Temple's bound with a proved gap for a 10-site piece of the triangular lattice in the Hubbard model

The sites, with one orbital each, lie on a triangular grid:

   1       2
 3   4   5   6   7
       8   9
        10

The 15 nearest-neighbour bonds are 3–4–5–6–7, 8–9–10, 1–3, 1–4, 2–5, 2–6, 4–8, 5–8, 5–9, 6–9 and 8–10. The Hamiltonian is H = −t Σ hᵢⱼ + U Σ nᵢ↑nᵢ↓, where hᵢⱼ = Σσ (c†ᵢσ cⱼσ + h.c.) hops along a bond. Here t = 1 and U = 1.5, so energies are in units of t.

With seven electrons and total spin 1/2, this finite lattice model has 13,860 multiplets, with energies E₀ ≤ E₁ ≤ …. We bound E₀ from both sides, using only products of the Hamiltonian with vectors.

Bounds are rounded outwards: lower ones (including Temple's ρ) down, and upper ones (the mean energies) up. Differences and percentages come from the printed numbers.

Temple's inequality says that a state with mean energy m and variance σ² gives E₀ ≥ m − σ²/(ρ − m), provided that m < ρ ≤ E₁. It follows from ⟨(H − E₀)(H − ρ)⟩ ≥ 0. A Ritz value for E₁ is an upper bound, so it can't serve as ρ. But the repulsion is positive, so no level Eⱼ falls as U grows, and at U = 0 all are known. The one-electron levels are −3.5550, −1.9942, −1.3700, −0.3754, 0.2155, 0.6537, 1, 1.6276, 1.7703 and 2.0274. Listing their occupations from the lowest up, the free doublets begin:

level | occupations | energy
E₀ | 2221 | −14.2138
E₁ | 22201 | −13.6229
E₂ | 2212 | −13.2192
E₃ | 222001 | −13.1847
E₄ | 2220001 | −12.8384
E₅–E₆ | 22111 | −12.6283
E₇ | 2122 | −12.5950
E₈ | 22200001 | −12.2108

The free E₁ gives ρ = −13.623, but at U = 1.5 the best trial state has m = −12.7022885, which is above it. So start from E₈ ≥ −12.211 and raise U in steps, with the start and the steps planned from the numerical low spectrum up to the final U. Eⱼ ≥ x means that at most j levels lie below x, so finding i of them in a window under x leaves at most j − i below the window, there and at all larger U. Residuals verify each value to 10⁻⁴ (0.5 s in all, without the planning).

U | known | eigenvalues found below that | conclusion
0.3 | E₈ ≥ −12.211 | −12.2218, −12.2440, −12.2728 | E₅ ≥ −12.273
0.45 | E₅ ≥ −12.273 | −12.2995 | E₄ ≥ −12.300
0.75 | E₄ ≥ −12.300 | −12.3278, −12.3832 | E₂ ≥ −12.384
1.1 | E₂ ≥ −12.384 | −12.4146 | E₁ ≥ −12.415

So ρ = −12.415 is valid at U = 1.5, whereas such a chain from E₄ or E₅ is estimated to end near −12.93 or −12.77. The trial states are Lanczos vectors grown from the free ground doublet, which has Σ⟨nᵢ↑nᵢ↓⟩ = 2×0.1069 + 0.1018 + 0.1401 + 0.1154 + 0.1862 + 0.0695 + 0.1275 + 0.0984 + 0.1235 = 1.1762, and so m ≈ −14.2138 + 1.5×1.1762. The tridiagonal matrix begins with −12.45, −5.64, −3.87, −2.26, −1.23 on its diagonal and 1.20, 2.69, 4.59, 5.49 beside it. Lehmann's bound is Temple's for the vector of the same Krylov space that makes it highest. Widths are shares of the 0.253 that m gains in all.

Lanczos steps | m ≥ E₀ | σ² | ρ − m | Temple | width | Lehmann | width
0 | −12.4496 | 1.434 | 0.0346 | −53.9 | 16384% | −53.9 | 16384%
1 | −12.654 | 0.206 | 0.239 | −13.52 | 342% | −13.42 | 303%
2 | −12.680 | 0.0705 | 0.265 | −12.95 | 107% | −12.88 | 79%
3 | −12.689 | 0.0351 | 0.274 | −12.82 | 52% | −12.764 | 30%
4 | −12.694 | 0.0221 | 0.279 | −12.774 | 32% | −12.732 | 15%
6 | −12.699 | 0.0114 | 0.284 | −12.740 | 16% | −12.713 | 5.5%
8 | −12.7014 | 0.00411 | 0.2864 | −12.716 | 5.8% | −12.7062 | 1.9%
10 | −12.70207 | 0.00106 | 0.28707 | −12.7058 | 1.5% | −12.7036 | 0.60%
12 | −12.702235 | 0.000235 | 0.287235 | −12.70306 | 0.33% | −12.70260 | 0.14%
15 | −12.702281 | 0.000032 | 0.287281 | −12.70240 | 0.047% | −12.702331 | 0.020%
20 | −12.7022885 | 0.00000080 | 0.2872885 | −12.702292 | 0.0014% | −12.702291 | 0.00099%

Taking E₀ ≈ −12.7022885, after two steps the upper bound is off by 0.022 and Temple's by 0.25. The inequality allows the admixed states to sit at ρ, 0.287 above E₀, while their typical excitation energy σ²/(m − E₀) is 0.0705/0.022 ≈ 3.2. The numerical E₁ ≈ −12.040 in place of ρ would narrow Temple's last bracket by a factor of 2.31. Temple's last bound is −12.702292, and Lehmann's best gives −12.702291 ≤ E₀ ≤ −12.7022885. This doublet is nondegenerate, with the next at least 0.2872885 higher.